From DQ towards DQG, one inequality at a time: triplet BeB⁻ at 3.2 Å, (6e, 8o)

The bond is stretched from 1.86 to 3.2 Å. H is the Coulomb Hamiltonian of 6 electrons in the 8 natural orbitals of a ³A₂ CASSCF/cc-pVTZ solution, with 2 inner orbitals (2 a₁) kept full. This finite model is defined by its integrals in double precision, and its lower bounds say nothing about the continuum.

Orbitals (C2v labels; main atomic weights):
1 (a₁): B 2sσ
2 (a₁): Be 2sσ
3 (b₁), 4 (b₂): B 2pπ
5 (a₁): σ; B 2p 65%, Be 2p 35%
6 (b₁), 7 (b₂): Be 2pπ
8 (a₁): σ*; Be 2p 63%, B 2p 33%

The determinant Φ with occupations |22110000⟩ and unpaired spins up lies at −39.0915 hartree. E is H's lowest triplet eigenvalue, in millihartree (mEh) from there, and −E will be called the correlation energy. Starting from the DQ lower bound, how much does each short violated inequality of type G buy?

Energy bounds are rounded outwards (lower ones down, upper ones up). The gaps and percentages that follow come from the printed numbers.

⟨H⟩ is linear in the one- and two-electron density matrices (the moments), so its minimum under conditions that every state obeys is a lower bound, here certified in interval arithmetic. The minimizing moments are called the optimum. With annihilators a, occupations n = a†a and their total N, ⟨B†B⟩ ≥ 0 for any linear combination B of monomials aa (D), a†a† (Q) or a†a (G). With S_z = S = 1, the sum rules are ⟨X(N↑ − 4)⟩ = ⟨X(N↓ − 2)⟩ = ⟨XS₊⟩ = 0 for X = 1 or a†a.

Full CI (384 ³A₂ functions) gives a state Ψ with the leading weights |22110000⟩ 0.867, |20110200⟩ 0.026, |20110020⟩ 0.026, |02112000⟩ 0.012, |20111001⟩ 0.010, |20112000⟩ 0.0092 and occupations 1.936, 1.813, 0.996, 0.996, 0.084, 0.067, 0.067, 0.042. Another triplet lies only about 16 mEh higher, so an optimum may resemble a mixture of states more than Ψ. Ψ proves E ≤ −63.49 and is numerically exact, so a lower bound's gap to that is its own slack. DQ gives E ≥ −796.7, a gap of 1155% of the correlation energy, and DQG gives E ≥ −82.49 (30%, in 0.9 s). Each step below finds a few monomials that expose a violation in the last optimum, imposes the condition on all their combinations (a small block of its matrix), and minimizes again. Progress is given as a share of the way from DQ to DQG. Moments are uncertified, and those of the DQ optimum include the occupations 0.995, 0.993, 0.574, 0.574, 0.823, 0.666, 0.666, 0.709.

Step 1. The optimum violates G on orbitals 3 [B 2pπ] and 6 [Be 2pπ]. For B = a†₃↑a₆↑, B†B = (1−n₃↑)n₆↑ = n₆↑ − n₃↑n₆↑ has the mean 0.008 in Ψ, but −0.994 in that optimum. Then E ≥ −784.8, up by 11.9, and 1.7% of the way.

Step 2. The optimum violates G on orbitals 4 [B 2pπ] and 7 [Be 2pπ]. For B = a†₄↑a₇↑, B†B = (1−n₄↑)n₇↑ = n₇↑ − n₄↑n₇↑ has the mean 0.008 in Ψ, but −0.674 in that optimum. Then E ≥ −782.1, up by 2.7, and 2.0% of the way.

Step 3. The optimum violates G on orbitals 5 [σ] and 8 [σ*]. For B = a†₅↑a₈↑, B†B = (1−n₅↑)n₈↑ = n₈↑ − n₅↑n₈↑ has the mean 0.021 in Ψ, but −0.709 in that optimum. Then E ≥ −777.8, up by 4.3, and 2.6% of the way.

Step 4. The optimum violates G on orbitals 1 [B 2sσ], 2 [Be 2sσ], 4 [B 2pπ] and 7 [Be 2pπ]. Take B₁ = a†₄↑a₂↓ and B₂ = a†₁↑a₇↓.
rounded mean of | Ψ | after step 3
B₁†B₁ = n₂↓(1−n₄↑) = n₂↓ − n₂↓n₄↑ | 0.006 | 0.136
B₂†B₂ = (1−n₁↑)n₇↓ = n₇↓ − n₁↑n₇↓ | 0.001 | 0.095
B₁†B₂ = a†₂↓a₄↑a†₁↑a₇↓ = −a†₁↑a†₂↓a₇↓a₄↑ | 0.000 | 0.571
In the last column the cross term's size exceeds the Cauchy–Schwarz limit √(0.136×0.095) = 0.114. For B = B₁ − B₂, ⟨B†B⟩ = 0.136 + 0.095 − 2×0.571 = −0.911, against 0.007 in Ψ. Then E ≥ −772.7, up by 5.1, and 3.4% of the way.

Step 5. The optimum violates G on orbitals 4 [B 2pπ] and 7 [Be 2pπ]. For B = a†₄↑a₇↓, B†B = (1−n₄↑)n₇↓ = n₇↓ − n₄↑n₇↓ has the rounded mean 0.000 in Ψ, but −0.387 in that optimum. Then E ≥ −771.4, up by 1.3, and 3.5% of the way.

Step 6. The optimum violates G on orbitals 1 [B 2sσ], 2 [Be 2sσ], 3 [B 2pπ] and 6 [Be 2pπ]. Take B₁ = a†₃↑a₂↓ and B₂ = a†₁↑a₆↓.
rounded mean of | Ψ | after step 5
B₁†B₁ = n₂↓(1−n₃↑) = n₂↓ − n₂↓n₃↑ | 0.006 | 0.188
B₂†B₂ = (1−n₁↑)n₆↓ = n₆↓ − n₁↑n₆↓ | 0.001 | 0.129
B₁†B₂ = a†₂↓a₃↑a†₁↑a₆↓ = −a†₁↑a†₂↓a₆↓a₃↑ | 0.000 | −0.527
In the last column the cross term's size exceeds the Cauchy–Schwarz limit √(0.188×0.129) = 0.156. For B = B₁ + B₂, ⟨B†B⟩ = 0.188 + 0.129 − 2×0.527 = −0.737, against 0.007 in Ψ. Then E ≥ −767.9, up by 3.5, and 4.0% of the way.

Step 7. The optimum violates G on orbitals 3, 4 [B 2pπ] and 6, 7 [Be 2pπ]. Take B₁ = a†₄↑a₇↓ and B₂ = a†₃↑a₆↓.
rounded mean of | Ψ | after step 6
B₁†B₁ = (1−n₄↑)n₇↓ = n₇↓ − n₄↑n₇↓ | 0.000 | 0.000
B₂†B₂ = (1−n₃↑)n₆↓ = n₆↓ − n₃↑n₆↓ | 0.000 | −0.013
B₁†B₂ = a†₇↓a₄↑a†₃↑a₆↓ = −a†₃↑a†₇↓a₆↓a₄↑ | 0.000 | −0.391
The last column's −0.013 for B₂ is already impossible, and the cross term makes it worse. For B = B₁ + B₂, ⟨B†B⟩ = 0.000 − 0.013 − 2×0.391 = −0.795, against 0.000 in Ψ. Then E ≥ −767.0, up by 0.9, and 4.2% of the way.

Step 8. The optimum violates G on orbitals 3 [B 2pπ] and 7 [Be 2pπ]. For B = a†₃↑a₇↓, B†B = (1−n₃↑)n₇↓ = n₇↓ − n₃↑n₇↓ has the rounded mean 0.000 in Ψ, but −0.259 in that optimum. Then E ≥ −765.7, up by 1.3, and 4.3% of the way.

Step 9. The optimum violates G on orbitals 3, 4 [B 2pπ] and 6, 7 [Be 2pπ]. Take B₁ = a†₄↑a₆↑ and B₂ = a†₃↑a₇↑.
rounded mean of | Ψ | after step 8
B₁†B₁ = (1−n₄↑)n₆↑ = n₆↑ − n₄↑n₆↑ | 0.002 | 0.176
B₂†B₂ = (1−n₃↑)n₇↑ = n₇↑ − n₃↑n₇↑ | 0.002 | 0.157
B₁†B₂ = a†₆↑a₄↑a†₃↑a₇↑ = −a†₃↑a†₆↑a₇↑a₄↑ | 0.000 | 0.478
In the last column the cross term's size exceeds the Cauchy–Schwarz limit √(0.176×0.157) = 0.166. For B = B₁ − B₂, ⟨B†B⟩ = 0.176 + 0.157 − 2×0.478 = −0.623, against 0.004 in Ψ. Then E ≥ −763.9, up by 1.8, and 4.6% of the way.

Step 10. The optimum violates G on orbitals 1 [B 2sσ], 2 [Be 2sσ], 3 [B 2pπ] and 6 [Be 2pπ]. Take B₁ = a†₂↑a₃↓ and B₂ = a†₆↑a₁↓.
rounded mean of | Ψ | after step 9
B₁†B₁ = (1−n₂↑)n₃↓ = n₃↓ − n₂↑n₃↓ | 0.003 | 0.046
B₂†B₂ = n₁↓(1−n₆↑) = n₁↓ − n₁↓n₆↑ | 0.930 | 0.010
B₁†B₂ = a†₃↓a₂↑a†₆↑a₁↓ = −a†₃↓a†₆↑a₂↑a₁↓ | −0.024 | −0.317
In the last column the cross term's size exceeds the Cauchy–Schwarz limit √(0.046×0.010) = 0.021. For B = B₁ + B₂, ⟨B†B⟩ = 0.046 + 0.010 − 2×0.317 = −0.578, against 0.885 in Ψ. Then E ≥ −762.6, up by 1.3, and 4.8% of the way.

Some later steps, taken in the same way:
step | type | the block's lowest eigenvalue | E ≥ | of the way | gap over −E
15 | G | −0.30 | −756.8 | 5.6% | 1092%
20 | G | −0.22 | −752.9 | 6.1% | 1086%
30 | G | −0.16 | −741.8 | 7.7% | 1068%
40 | G | −0.14 | −737.6 | 8.3% | 1062%

At step 10, withdrawing the block of step 1, 2, 3, 4, 5, 6, 7, 8, 9 or 10 would cost 3.9, 3.9, 0.8, 4.2, under 0.1, 4.5, 1.6, 1.3, 1.7 or 1.3 mEh. After step 40, the whole matrix still has an eigenvalue of −1.7 in G.